A waveguide of width 4 with one bulge

x | 0 | 6 | 7 | 13 | 16 | 20
ceiling | 4 | 4 | 2 | 4 | 5 | 0
floor | 0 | 1 | 0 | −1 | −2 | −4

Two hard walls run straight between these heights, and level beyond them. Bound the eigenvalues λₙ of −∇² below the continuum.

Bounds are rounded outwards (lower ones down, upper ones up), and all levels with the potential V are rounded down. Gaps and percentages come from the printed numbers.

The continuum's edge is π²/16 = 0.6168503. A cross-section of width w costs at least V = π²/w², so the lowest level of −f″ + Vf is a lower bound. Trial states f(x) times the local transverse ground state instead see W = V + (π²(a² + ab + b²)/3 + (a − b)²/4)/w², where a and b are the floor's and ceiling's slopes. So every level of −f″ + Wf is an upper bound (Born–Huang).

x | w | a, b | Ww²
0 to 6 | 4 to 3 | 1/6, 0 | 109π²/108 + 1/144 = 9.968
6 to 7 | 3 to 2 | −1, −2 | 10π²/3 + 1/4 = 33.15
7 to 13 | 2 to 5 | −1/6, 1/3 | 37π²/36 + 1/16 = 10.21
13 to 16 | 5 to 7 | −1/3, 1/3 | 28π²/27 + 1/9 = 10.35
16 to 20 | 7 to 4 | −1/2, −5/4 | 29π²/16 + 9/64 = 18.03

At the energy edge − κ², the solution that decays on the left starts with f′/f = κ. By Sturm, a level lies lower exactly if f has a node or ends with f′/f < −κ. In unit steps, integrate with each step's least V at κ = 0.54, and with its largest W at κ = 0.34. The integration carries unrounded values.

to x | w there | least V | f′/f | largest W | f′/f
1 | 23/6 | 0.617 | 0.540 | 0.678 | 0.384
2 | 11/3 | 0.672 | 0.573 | 0.741 | 0.447
3 | 7/2 | 0.734 | 0.620 | 0.814 | 0.520
4 | 10/3 | 0.806 | 0.674 | 0.897 | 0.596
5 | 19/6 | 0.888 | 0.733 | 0.994 | 0.674
6 | 3 | 0.984 | 0.796 | 1.108 | 0.755
7 | 2 | 1.097 | 0.863 | 8.287 | 2.778
8 | 5/2 | 1.579 | 1.089 | 2.552 | 1.485
9 | 3 | 1.097 | 0.911 | 1.633 | 1.107
10 | 7/2 | 0.806 | 0.742 | 1.134 | 0.850
11 | 4 | 0.617 | 0.601 | 0.833 | 0.651
12 | 9/2 | 0.487 | 0.481 | 0.638 | 0.482
13 | 5 | 0.395 | 0.373 | 0.504 | 0.327
14 | 17/3 | 0.307 | 0.258 | 0.414 | 0.177
15 | 19/3 | 0.246 | 0.140 | 0.322 | −0.011
16 | 7 | 0.201 | 0.009 | 0.258 | −0.280
17 | 25/4 | 0.201 | −0.119 | 0.462 | −0.447
18 | 11/2 | 0.253 | −0.220 | 0.596 | −0.626
19 | 19/4 | 0.326 | −0.281 | 0.799 | −0.825
20 | 4 | 0.437 | −0.236 | 1.127 | −0.971

The first ends above −0.54 with no node, so no level is below 0.3252. The second ends below −0.34, so λ₁ ≤ 0.5013. These and finer steps give these levels, where with V only the first is a bound:

step | levels with V | with W
1 | 0.3347, 0.5782 | 0.4999
1/4 | 0.3567, 0.6047 | 0.4616
1/32 | 0.3639, 0.61129 | 0.4519

Cutting off a lead 1.5 widths down with a Robin wall of coefficient κ leaves a tail that costs at least its threshold minus κ². So λₙ is at least the smaller of that and the cut region's n-th level, which finite elements bound by Lehmann–Goerisch. The same functions, with tails that decay at the rate κ, give upper bounds. Binding is the edge minus the upper bound.

n | κ | lower | upper | binding/edge | gap/binding
1 | 0.4265 | 0.434875 | 0.434876 | 29.5% | 0.00055%

Neumann cuts at x = 0 and 20 leave level 2 at or above 0.6878, so exactly one level lies below the edge. Of the binding energy of λ₁, in steps of 1/32, V gives 139%, and W gives 91%. The stepped V also has one spurious level.